Where Temple's bound loses for ¹A₁, ³B₁ and ¹B₁ in He₂H₃⁵⁺ (trigonal bipyramid, R = 1.5 bohr)

Two electrons move in the continuum around fixed nuclei: H(1) and H(2) are the poles of a trigonal bipyramid with every edge R, and He(1), He(2) and H(3) go round its equator, where R = 1.5. In atomic units Ĥ = h₁ + h₂ + 1/r₁₂, with h = −∇²/2 − 1/r_H(1) − 1/r_H(2) − 2/r_He(1) − 2/r_He(2) − 1/r_H(3). Energies omit the nuclear repulsion, 2·1/1.5 + 6·2/1.5 + 4/1.5 + 1/2.449 ≈ 12.408. The point group is C2v, with H(1) at (0, 1.22, 0.12), He(1) at (0.75, 0, −0.31) and H(3) at (0, 0, 0.99) and the others placed by symmetry. In each of the sectors ¹A₁ (totally symmetric), ³B₁ (transforming like x) and ¹B₁, the levels are E₀ ≤ E₁ ≤ …, with each multiplet counted once. How is a trial function's residual spread over kinetic energy, and what does weighting it gain?

Bounds are rounded outwards (lower ones and ρ down, upper ones up), and gaps and percentages come from the printed numbers. Gaps, w and w·m are rounded up, and shares of ‖r‖² down.

Certified lower bounds on the levels of h include −5.849 (1a₁), −4.738 (1b₁), −3.868 (2a₁) and −2.479 (2b₁). Their sums bound the levels of Ĥ, as the repulsion is positive. Bazley's projection, 1/r₁₂ ≥ (Q r₁₂ Q)⁻¹ with Q spanned by the pairs of 38 orbitals, restores part of it:

sector | some low configurations without repulsion | Bazley's E₀ ≥ | Bazley's E₁ ≥
¹A₁ | (1a₁)² −11.698, 1a₁ 2a₁ −9.717, (1b₁)² −9.476 | −10.749 | −8.941
³B₁ | 1a₁ 1b₁ −10.587, 1b₁ 2a₁ −8.606, 1a₁ 2b₁ −8.328 | −9.918 | −7.979
¹B₁ | 1a₁ 1b₁ −10.587, 1b₁ 2a₁ −8.606, 1a₁ 2b₁ −8.328 | −9.463 | −7.968

For a normalized ψ of K symmetrized correlated Gaussians, λ = ⟨Ĥ⟩ is an upper bound and r = (Ĥ − λ)ψ is the residual. If λ < ρ ≤ E₁, then (Ĥ − E₀)(Ĥ − ρ) ≥ 0, which gives Temple's E₀ ≥ λ − ‖r‖²/(ρ − λ). Even with half its kinetic energy, h is certified to stay above −8.1. So with T the electrons' kinetic energy and any s > 0, Ĥ + c ≥ (T + s)/2 for c = 16.2 + s/2. Dividing the product by Ĥ + c discounts the residual's short wavelengths, and gives the weighted bound E₀ ≥ λ − μ(ρ + c)/(ρ − λ) for a certified μ ≥ 2⟨r|(T + s)⁻¹|r⟩. Both norms are rounded up far enough to cover the rounding of λ.

Both norms come from m(t) = ⟨r|exp(−tT)|r⟩, in which kinetic energies above about 1/t are damped: ‖r‖² = m(0), and μ must be at least 2∫exp(−st)m(t)dt over t > 0. That integrand is convex, so trapezoids overestimate it, and any μ ≥ Σ w·m will do. The weight w is exp(−st) times the lengths of the intervals beside t, with 2/s for the unbounded one. Each sector's first table has m for several bases, and that sum for the largest, all rounded up. Its second compares some smaller bases' gaps with their error, estimated by the height δ of their λ above the best one.

¹A₁ has ρ = −8.941, s = 2 and c = 17.2:

t | m, K = 8 | m, K = 32 | m, K = 128 | w | w·m
0 | 3.66 | 0.902 | 0.199 | 2.00×10⁻⁵ | 3.98×10⁻⁶
2×10⁻⁵ | not computed | not computed | 0.0128 | 0.000100 | 1.28×10⁻⁶
0.0001 | not computed | 0.178 | 0.00419 | 0.000480 | 2.02×10⁻⁶
0.0005 | 1.48 | 0.0765 | 0.00143 | 0.00190 | 2.72×10⁻⁶
0.002 | 0.638 | 0.0294 | 0.000530 | 0.00947 | 5.02×10⁻⁶
0.01 | 0.217 | 0.00917 | 0.000148 | 0.0471 | 6.98×10⁻⁶
0.05 | 0.0521 | 0.00181 | 2.73×10⁻⁵ | 0.172 | 4.70×10⁻⁶
0.2 | 0.00925 | 0.000231 | 3.22×10⁻⁶ | 0.637 | 2.06×10⁻⁶
1 | 0.000441 | 1.20×10⁻⁵ | 1.89×10⁻⁷ | 0.244 | 4.62×10⁻⁸

The sum is at most 2.89×10⁻⁵. With μ = 2.89×10⁻⁵ and λ = −10.710687 the gap is 2.89×10⁻⁵·8.259/1.769687 ≤ 0.000135, against Temple's 0.199/1.769687 ≤ 0.113. So E₀ ∈ [−10.710822, −10.710687].

K | λ | δ | ‖r‖² | μ | Temple gap/δ | weighted gap/δ
2 | −10.600 | 0.111 | 7.28 | 0.226 | 40 | 10
4 | −10.655 | 0.0557 | 5.13 | 0.112 | 54 | 9.7
8 | −10.694 | 0.0167 | 3.66 | 0.0360 | 125 | 10
16 | −10.7070 | 0.00369 | 2.10 | 0.00923 | 322 | 12
32 | −10.71012 | 0.000567 | 0.902 | 0.00150 | 899 | 12

³B₁ has ρ = −7.979, s = 5 and c = 18.7:

t | m, K = 16 | m, K = 64 | m, K = 256 | w | w·m
0 | 1.88 | 0.379 | 0.0749 | 5.00×10⁻⁶ | 3.75×10⁻⁷
5×10⁻⁶ | not computed | not computed | 0.00239 | 2.00×10⁻⁵ | 4.78×10⁻⁸
2×10⁻⁵ | not computed | 0.0521 | 0.00105 | 9.50×10⁻⁵ | 9.98×10⁻⁸
0.0001 | 0.570 | 0.0241 | 0.000352 | 0.000480 | 1.69×10⁻⁷
0.0005 | 0.226 | 0.00760 | 0.000118 | 0.00190 | 2.25×10⁻⁷
0.002 | 0.114 | 0.00263 | 5.07×10⁻⁵ | 0.00941 | 4.78×10⁻⁷
0.01 | 0.0384 | 0.000718 | 1.54×10⁻⁵ | 0.0457 | 7.04×10⁻⁷
0.05 | 0.00867 | 0.000144 | 2.71×10⁻⁶ | 0.148 | 4.02×10⁻⁷
0.2 | 0.00116 | 1.82×10⁻⁵ | 3.06×10⁻⁷ | 0.203 | 6.22×10⁻⁸

The sum is at most 2.57×10⁻⁶. With μ = 2.57×10⁻⁶ and λ = −9.9056727 the gap is 2.57×10⁻⁶·10.721/1.9266727 ≤ 0.0000144, against Temple's 0.0749/1.9266727 ≤ 0.0389. So E₀ ∈ [−9.9056871, −9.9056727].

K | λ | δ | ‖r‖² | μ | Temple gap/δ | weighted gap/δ
4 | −9.869 | 0.0367 | 5.81 | 0.0585 | 84 | 9.0
8 | −9.892 | 0.0137 | 3.50 | 0.0232 | 134 | 9.5
16 | −9.9030 | 0.00267 | 1.88 | 0.00524 | 366 | 11
32 | −9.90528 | 0.000393 | 1.17 | 0.000955 | 1546 | 14
64 | −9.905624 | 4.87×10⁻⁵ | 0.379 | 0.000122 | 4039 | 14

¹B₁ has ρ = −7.968, s = 5 and c = 18.7:

t | m, K = 16 | m, K = 64 | m, K = 256 | w | w·m
0 | 2.20 | 0.414 | 0.0852 | 5.00×10⁻⁶ | 4.26×10⁻⁷
5×10⁻⁶ | not computed | not computed | 0.00573 | 2.00×10⁻⁵ | 1.15×10⁻⁷
2×10⁻⁵ | not computed | 0.0921 | 0.00216 | 9.50×10⁻⁵ | 2.06×10⁻⁷
0.0001 | not computed | 0.0472 | 0.000644 | 0.000480 | 3.10×10⁻⁷
0.0005 | 0.475 | 0.0152 | 0.000242 | 0.00190 | 4.60×10⁻⁷
0.002 | 0.254 | 0.00504 | 0.000113 | 0.00941 | 1.07×10⁻⁶
0.01 | 0.0859 | 0.00146 | 3.95×10⁻⁵ | 0.0457 | 1.81×10⁻⁶
0.05 | 0.0157 | 0.000336 | 8.54×10⁻⁶ | 0.148 | 1.27×10⁻⁶
0.2 | 0.00235 | 3.93×10⁻⁵ | 1.10×10⁻⁶ | 0.203 | 2.24×10⁻⁷

The sum is at most 5.90×10⁻⁶. With μ = 5.90×10⁻⁶ and λ = −9.3862713 the gap is 5.90×10⁻⁶·10.732/1.4182713 ≤ 0.0000447, against Temple's 0.0852/1.4182713 ≤ 0.0601. So E₀ ∈ [−9.3863160, −9.3862713].

K | λ | δ | ‖r‖² | μ | Temple gap/δ | weighted gap/δ
2 | −9.261 | 0.125 | 8.32 | 0.207 | 51 | 14
4 | −9.329 | 0.0573 | 5.14 | 0.0848 | 66 | 12
8 | −9.362 | 0.0243 | 3.99 | 0.0401 | 118 | 13
16 | −9.3808 | 0.00547 | 2.20 | 0.0112 | 285 | 16
64 | −9.38617 | 0.000101 | 0.414 | 0.000241 | 2890 | 18

At most 2.72 m(t) of ‖r‖² can lie at kinetic energies T < 1/t, so the rest lies higher. That share is shown for the largest basis, using a lower bound on its ‖r‖². The table also gives the factors by which the error and the two norms fall as K grows, and the enclosure's width relative to the ionization energy (the ion's ground energy, from a separate trial function, less this level's upper bound: −5.847 + 10.710 = 4.863 for ¹A₁, −5.847 + 9.905 = 4.058 for ³B₁, −5.847 + 9.386 = 3.539 for ¹B₁).

sector | share of ‖r‖² | K | δ falls by | μ by | ‖r‖² by | width | seconds for the largest basis
¹A₁ | 1 − 2.72·0.0128/0.198 ≥ 82% at T > 50000 | 8 → 32 | 29 | 24 | 4.1 | 0.0028% | 37
³B₁ | 1 − 2.72·0.00239/0.0748 ≥ 91% at T > 200000 | 16 → 64 | 55 | 43 | 5.0 | 0.00035% | 110
¹B₁ | 1 − 2.72·0.00573/0.0850 ≥ 81% at T > 200000 | 8 → 64 | 241 | 166 | 9.6 | 0.0013% | 99